Ising trigonal bipyramid of five spins with a uniform cavity mode

With Pauli matrices X, Y, Z, and no cut-off on the quanta, whose energy is the unit,
H = h + a†a + gV(a + a†), g = 0.4,
h = X₁ + X₂ + X₃ + X₄ + X₅ + Z₁Z₂ + Z₁Z₃ + Z₁Z₄ + Z₁Z₅ + Z₂Z₃ + Z₂Z₄ + Z₂Z₅ + Z₃Z₄ + Z₃Z₅,
V = Z₁ + Z₂ + Z₃ + Z₄ + Z₅.
Enclose the lowest energy E.

Bounds are rounded outwards (lower ones down, upper ones up). Gaps come from the printed numbers.

h has the lowest level −6.1738. With |A|² = A†A, dropping |a + gV|² leaves h − 0.16V² ≥ −6.525, where
V² = 5 + 2(Z₁Z₂ + Z₁Z₃ + Z₁Z₄ + Z₁Z₅ + Z₂Z₃ + Z₂Z₄ + Z₂Z₅ + Z₃Z₄ + Z₃Z₅ + Z₄Z₅).
The bound ignores the commutators
C = [h, V] = −2i(Y₁ + Y₂ + Y₃ + Y₄ + Y₅),
D = [V, C] = −4(X₁ + X₂ + X₃ + X₄ + X₅),
C†C = 20 + 8(Y₁Y₂ + Y₁Y₃ + Y₁Y₄ + Y₁Y₅ + Y₂Y₃ + Y₂Y₄ + Y₂Y₅ + Y₃Y₄ + Y₃Y₅ + Y₄Y₅).

Eigenstates have ⟨[H, Va]⟩ = ⟨(C − V)a − gV²⟩ = 0. Adding cg times this and its adjoint turns the square into |a + g(1 − c)V − gcC|², and leaves h − g²[(1 + c²)V² − c(1 − c)D + c²C†C]. Its lowest level, a lower bound on E for any c, is at least −6.405 at c = 0.05, −6.329 at 0.1, −6.300 at 0.15, −6.318 at 0.2 and −6.387 at 0.25 (near the best of eleven values tried, 10 ms in all). For c = 0.15 the operator is
h − 0.1636V² + 0.0204D − 0.0036C†C = −0.89 + 0.9184(X₁ + X₂ + X₃ + X₄ + X₅) − 0.0288(Y₁Y₂ + Y₁Y₃ + Y₁Y₄ + Y₁Y₅ + Y₂Y₃ + Y₂Y₄ + Y₂Y₅ + Y₃Y₄ + Y₃Y₅ + Y₄Y₅) + 0.6728(Z₁Z₂ + Z₁Z₃ + Z₁Z₄ + Z₁Z₅ + Z₂Z₃ + Z₂Z₄ + Z₂Z₅ + Z₃Z₄ + Z₃Z₅) − 0.3272Z₄Z₅.

The adiabatic bound works with the coordinate q = (a + a†)/2 instead. The zero-point energy of an oscillator of frequency κ gives a†a ≥ (1 − κ²)q² − (1 − κ)/2, and what is left can be minimized at each q. The lowest level of h + 0.8qV is concave in q, so it lies above its chords, and its slope is at most 4 in size. At q = 0, ±0.4, …, ±2.4 it is at least −6.174, −6.227, −6.383, −6.638, −6.988, −7.431, −7.967. With κ = 0.65 the worst piece is −6.174 − 0.1325q + 0.5775q² − 0.175, at q ≈ 0.115, so E ≥ −6.357. A finer and wider grid gives −6.265 at κ = 0.82, and a coherent state at q = 0 gives E ≤ −6.173.

Ritz gives −6.2373 with 1 quantum, −6.24314 with 2 and −6.2438881 with 4. From below, E ≥ x if every 32×32 pivot Fₙ = h + n − x − (n + 1)g²VFₙ₊₁⁻¹V is positive, where a completed square shows Fₙ ≥ n/2 for large n. With that and Ritz at 26 quanta, E is in [−6.2438957, −6.2438956] (60 ms). Relative to the shift from h's level (≈ 0.0701) the gaps are 401% (square), 80% (commutator) and 30% (adiabatic).

uncertified means | h | V² | D | C†C
lowest level at c = 0 | −6.14 | 2.42 | 17.81 | 34.05
at c = 0.15 | −6.16 | 2.22 | 17.42 | 35.90
Ritz state, with ⟨a†a⟩ ≈ 0.023 | −6.11 | 2.12 | 17.03 | 38.00

As g varies, with the lower bounds on the left:
g | square | commutator (c) | adiabatic (κ) | E | coherent state
0.1 | −6.194 | −6.182 (0.15) | −6.182 (0.985) | [−6.178, −6.177] | −6.173
0.2 | −6.256 | −6.204 (0.15) | −6.199 (0.95) | [−6.191, −6.190] | −6.173
0.3 | −6.363 | −6.242 (0.15) | −6.225 (0.9) | [−6.212, −6.211] | −6.173
0.4 | −6.525 | −6.300 (0.15) | −6.265 (0.82) | [−6.244, −6.243] | −6.173
0.6 | −7.105 | −6.507 (0.15) | −6.422 (0.55) | [−6.364, −6.363] | −6.173
0.8 | −9.014 | −8.353 (0.1) | −8.432 (0) | [−8.026, −8.025] | −7.928